Two-electron density-matrix bounds for 2-pyrone (C₅H₄O₂), (10e, 10o)

The model geometry is planar Cs, with these bond lengths in Å: C1–O1 1.20; C1–C2 1.45; C1–O2 1.39; C2–C3 1.35; C3–C4 1.42; C4–C5 1.35; C5–O2 1.33; C2–H1 1.08; C3–H2 1.08; C4–H3 1.08; C5–H4 1.08. Angles: C4–C3–C2 120°, C1–C2–C3 121°, C5–C4–C3 118°, O1–C1–C2 126°, H2–C3–C2 121°, H1–C2–C3 123°, H3–C4–C3 121°, H4–C5–C4 124°. H is the Coulomb Hamiltonian of 10 electrons in the 10 natural orbitals of a ¹A′ CASSCF/6-31G solution, with 20 inner orbitals (19 a′, 1 a″) kept full. This finite model is defined by its integrals in double precision, and its lower bounds say nothing about the continuum.

Orbitals (Cs labels; main atomic weights):
1 (a′): σ(C4–H3); H3 1s 30%, C4 2p 27%, H1 1s 12%
2 (a′): σ(C2–H1); H1 1s 30%, C2 2p 29%, H3 1s 13%
3 (a″): π(C–O, C–C); O1 2p 26%, C1 2p 20%, C2 2p 20%
4 (a″): π(C–O, C–C); C4 2p 29%, O1 2p 24%, C5 2p 19%
5 (a″): mixed π; C2 2p 31%, C5 2p 21%, O1 2p 17%
6 (a″): π*(C–C, C–O); C5 2p 28%, C2 2p 27%, C3 2p 25%
7 (a″): π*(C–O, C–C); C1 2p 29%, C4 2p 25%, O1 2p 19%
8 (a″): π*(C–O, C–C); C1 2p 23%, C2 2p 21%, C3 2p 18%
9 (a′): σ*(C2–H1, C4–H3); H1 1s 34%, H3 1s 22%, C2 2p 13%
10 (a′): σ*(C2–H1, C4–H3); H3 1s 33%, H1 1s 21%, C4 2p 16%

The determinant Φ with occupations |2222200000⟩ lies at −341.2128 hartree. E is H's lowest singlet eigenvalue, in millihartree (mEh) from there, and −E will be called the correlation energy. How closely does each positivity condition bound E, and what does it forbid?

Energy bounds are rounded outwards (lower ones down, upper ones up). The gaps and percentages that follow come from the printed numbers, and are rounded down where marked ≥.

⟨H⟩ is linear in the one- and two-electron density matrices (the moments), so its minimum under conditions that every state obeys is a lower bound, here certified in interval arithmetic. The minimizing moments are called the optimum. With annihilators a, occupations n = a†a and their total N, ⟨B†B⟩ ≥ 0 for any linear combination B of monomials aa (D), a†a† (Q) or a†a (G). For aaa (T1) or a†aa (T2), the three-electron terms cancel in ⟨B†B + BB†⟩ ≥ 0. The moments are spin-invariant, and obey the sum rules ⟨X(N − 10)⟩ = ⟨XS_z⟩ = 0 for X = 1 or a†a. So the 10 electrons form 15 singlet and 30 triplet pairs, as do the 10 holes. The 1,358 distinct moments fill blocks of these sizes.
operators | A′ | A″
D, Q, spin 0 | 31 | 24
D, Q, spin 1 | 21 | 24
G, spin 0 | 52 | 48
G, spin 1 | 52 | 48
T1, spin 1/2 | 164 | 166
T1, spin 3/2 | 64 | 56
T2, spin 1/2 | 496 | 504
T2, spin 3/2 | 228 | 222

H couples Φ by V = 68 mEh to a function with occupations |2222020000⟩ that lies Δ = 470 above it, so those two alone reach about Δ/2 − √(V² + Δ²/4) = −9.6. Full CI (9,772 ¹A′ functions) gives a state Ψ with the leading weights |2222200000⟩ 0.862, |2222020000⟩ 0.025, |2221111000⟩ 0.017, |2212110100⟩ 0.013, |2211201100⟩ 0.0084, |2220202000⟩ 0.0058 and occupations 1.981, 1.981, 1.940, 1.931, 1.878, 0.120, 0.081, 0.051, 0.019, 0.019. Ψ proves E ≤ −129.120 and is numerically exact, so a lower bound's gap to that is its own slack. Among cheaper upper bounds, CISD (183 functions) gives −117.2, CISDT (1,035 functions) gives −118.0 and CISDTQ (3,333 functions) gives −128.65.

In the ladder, Pauli caps each spin orbital at one electron. An eigenvalue is the least value of a condition's mean square over B with coefficients of norm 1, and the last column has those below −10⁻⁵ of the next two conditions, at each optimum.
conditions | E ≥ | gap | gap over −E | seconds | eigenvalues
D | −7814 | 7684.88 | 5952% | 1.8 | Q −4.0, G −20
D+Pauli | −4870 | 4740.88 | 3672% | 1.7 | Q −1.0, G −7.0
DQ | −1975 | 1845.88 | 1430% | 1.7 | G −4.0, T1 −0.50
DG | −147.01 | 17.89 | 14% | 2.5 | Q −0.030, T1 −0.031
DQG | −141.38 | 12.26 | 9.5% | 2.7 | T1 −0.011, T2 −0.017
DQG+T1 | −132.03 | 2.91 | 2.3% | 6.1 | T2 −0.0036
DQG+T2 | −129.357 | 0.237 | 0.18% | 42 | T1 −0.00007
DQG+T1+T2 | −129.349 | 0.229 | 0.18% | 43 | –

D alone lets orbital 1 [σ(C4–H3)] hold 4.94 electrons, and Pauli closes 38% of the D gap.

The D+Pauli optimum violates Q, for example on orbitals 2 [σ(C2–H1)] and 3 [π(C–O, C–C)]. For B = a†₂↑a†₃↑, B†B = (1−n₂↑)(1−n₃↑) = 1 − n₂↑ − n₃↑ + n₂↑n₃↑ has the rounded mean 0.000 in Ψ, but −0.855 in that optimum. In all, Q closes 61% of the D+Pauli gap. Imposing this inequality alone gives E ≥ −4864, or 0.2% of the gain from Q. All of Q on these 2 orbitals gives E ≥ −4864, or 0.2% of that gain.

The DQ optimum violates G, for example on orbitals 1 [σ(C4–H3)] and 8 [π*(C–O, C–C)]. For B = a†₁↑a₈↑, B†B = (1−n₁↑)n₈↑ = n₈↑ − n₁↑n₈↑ has the rounded mean 0.000 in Ψ, but −0.890 in that optimum. In all, G closes 99.3% of the DQ gap. Imposing this inequality alone gains next to nothing. All of G on these 2 orbitals gains next to nothing.

The DG optimum violates Q, for example on orbitals 4 [π(C–O, C–C)], 5 [mixed π], 6 [π*(C–C, C–O)] and 7 [π*(C–O, C–C)]. Take B₁ = a†₇↑a†₇↓, B₂ = a†₆↑a†₆↓, B₃ = a†₅↑a†₅↓ and B₄ = a†₄↑a†₄↓.
rounded mean of | Ψ | DG
B₁†B₁ = (1−n₇↑)(1−n₇↓) = 1 − n₇↑ − n₇↓ + n₇↑n₇↓ | 0.939 | 0.938
B₂†B₂ = (1−n₆↑)(1−n₆↓) = 1 − n₆↑ − n₆↓ + n₆↑n₆↓ | 0.918 | 0.919
B₃†B₃ = (1−n₅↑)(1−n₅↓) = 1 − n₅↑ − n₅↓ + n₅↑n₅↓ | 0.035 | 0.041
B₄†B₄ = (1−n₄↑)(1−n₄↓) = 1 − n₄↑ − n₄↓ + n₄↑n₄↓ | 0.013 | 0.023
B₁†B₂ = a₇↓a₇↑a†₆↑a†₆↓ = a†₆↑a†₆↓a₇↓a₇↑ | 0.014 | 0.026
B₁†B₃ = a₇↓a₇↑a†₅↑a†₅↓ = a†₅↑a†₅↓a₇↓a₇↑ | −0.068 | −0.106
B₁†B₄ = a₇↓a₇↑a†₄↑a†₄↓ = a†₄↑a†₄↓a₇↓a₇↑ | −0.080 | −0.094
B₂†B₃ = a₆↓a₆↑a†₅↑a†₅↓ = a†₅↑a†₅↓a₆↓a₆↑ | −0.156 | −0.168
B₂†B₄ = a₆↓a₆↑a†₄↑a†₄↓ = a†₄↑a†₄↓a₆↓a₆↑ | −0.053 | −0.080
B₃†B₄ = a₅↓a₅↑a†₄↑a†₄↓ = a†₄↑a†₄↓a₅↓a₅↑ | 0.015 | 0.008
For B = B₁ + B₂ + 4B₃ + 3B₄, the last column gives ⟨B†B⟩ = 0.938 + 0.919 + 16×0.041 + 9×0.023 + 2×0.026 − 8×0.106 − 6×0.094 − 8×0.168 − 6×0.080 + 24×0.008 = −0.272, against 0.332 in Ψ. In all, Q closes 31% of the DG gap. Imposing this 4×4 block alone gives E ≥ −146.93, or 1.4% of the gain from Q. All of Q on these 4 orbitals gives E ≥ −146.81, or 3.6% of that gain.

The DQG optimum violates T1, for example on orbitals 3, 4 [π(C–O, C–C)], 6 [π*(C–C, C–O)] and 7, 8 [π*(C–O, C–C)]. Take B₁ = a₇↑a₆↑a₄↑ and B₂ = a₈↑a₆↑a₃↑ (braces are anticommutators).
rounded mean of | Ψ | DQG
{B₁†, B₁} = n₄↑n₆↑n₇↑ + (1−n₄↑)(1−n₆↑)(1−n₇↑) = 1 − n₄↑ − n₆↑ − n₇↑ + n₄↑n₆↑ + n₄↑n₇↑ + n₆↑n₇↑ | 0.0073 | 0.0059
{B₂†, B₂} = n₃↑n₆↑n₈↑ + (1−n₃↑)(1−n₆↑)(1−n₈↑) | 0.0098 | 0.0046
{B₁†, B₂} = [n₆↑ + (1−n₆↑)]a†₄↑a†₇↑a₈↑a₃↑ = a†₄↑a†₇↑a₈↑a₃↑ | 0.0073 | 0.0072
In the last column the cross term's size exceeds the Cauchy–Schwarz limit √(0.0059×0.0046) = 0.0052. For B = B₁ − B₂, ⟨B†B + BB†⟩ = 0.0059 + 0.0046 − 2×0.0072 = −0.0039, against 0.0025 in Ψ. In all, T1 closes 76% of the DQG gap. Imposing this 2×2 block alone gives E ≥ −141.35, or 0.3% of the gain from T1. All of T1 on these 5 orbitals gives E ≥ −140.68, or 7.5% of that gain.

The DQG optimum violates T2, for example on orbitals 3, 4 [π(C–O, C–C)] and 5 [mixed π]. Take B₁ = a†₄↓a₅↑a₃↑ and B₂ = a†₃↓a₅↑a₄↑.
rounded mean of | Ψ | DQG
{B₁†, B₁} = n₃↑(1−n₄↓)n₅↑ + (1−n₃↑)n₄↓(1−n₅↑) = n₄↓ − n₃↑n₄↓ + n₃↑n₅↑ − n₄↓n₅↑ | 0.0141 | 0.0109
{B₂†, B₂} = (1−n₃↓)n₄↑n₅↑ + n₃↓(1−n₄↑)(1−n₅↑) | 0.0124 | 0.0095
{B₁†, B₂} = −[n₅↑ + (1−n₅↑)]a†₃↑a†₃↓a₄↓a₄↑ = −a†₃↑a†₃↓a₄↓a₄↑ | −0.0084 | −0.0130
In the last column the cross term's size exceeds the Cauchy–Schwarz limit √(0.0109×0.0095) = 0.0102. For B = B₁ + B₂, ⟨B†B + BB†⟩ = 0.0109 + 0.0095 − 2×0.0130 = −0.0056, against 0.0097 in Ψ. In all, T2 closes 98% of the DQG gap. Imposing this 2×2 block alone gains next to nothing. All of T2 on these 3 orbitals gives E ≥ −141.35, or 0.2% of the gain from T2.

T2 closes 92% of the DQG+T1 gap. Its eigenvalue −0.0036 at that optimum belongs to B = 0.18 a†₅↑a₇↑a₄↑ + 0.18 a†₈↓a₇↓a₇↑ + 0.18 a†₅↑a₇↑a₃↑ + 0.17 a†₃↓a₅↓a₅↑ + 0.16 n₆↓a₆↑ + …

The optima's moments, here and above, are uncertified. In this selection, n with no arrow counts both spins, and S is an orbital's spin.
rounded mean of | Ψ | DQG+T1+T2 | DQG+T1 | DQG | DQ
n₁ | 1.981 | 1.981 | 1.980 | 1.979 | 1.000
n₂ | 1.981 | 1.981 | 1.979 | 1.978 | 1.000
n₃ | 1.940 | 1.940 | 1.939 | 1.935 | 1.000
n₄ | 1.931 | 1.930 | 1.930 | 1.926 | 1.000
n₅ | 1.878 | 1.878 | 1.875 | 1.863 | 1.000
n₆ | 0.120 | 0.120 | 0.125 | 0.134 | 1.000
n₇ | 0.081 | 0.082 | 0.085 | 0.087 | 1.000
n₈ | 0.051 | 0.051 | 0.050 | 0.055 | 1.000
n₉ | 0.019 | 0.019 | 0.020 | 0.021 | 1.000
n₁₀ | 0.019 | 0.019 | 0.019 | 0.021 | 1.000
a†₆↑a†₆↓a₅↓a₅↑ | −0.156 | −0.156 | −0.155 | −0.156 | −0.099
a†₇↑a†₇↓a₄↓a₄↑ | −0.080 | −0.080 | −0.077 | −0.087 | −0.139
a†₇↑a†₇↓a₅↓a₅↑ | −0.068 | −0.069 | −0.074 | −0.090 | −0.138
S₄·S₅ | −0.018 | −0.018 | −0.017 | −0.016 | −0.251
S₃·S₅ | −0.015 | −0.015 | −0.014 | −0.012 | 0.219

So −129.349 ≤ E ≤ −129.120. CISD provably holds at least 117.2/141.38 ≥ 82.8% of the correlation energy by DQG, and 117.2/129.349 ≥ 90.6% by DQG+T1+T2.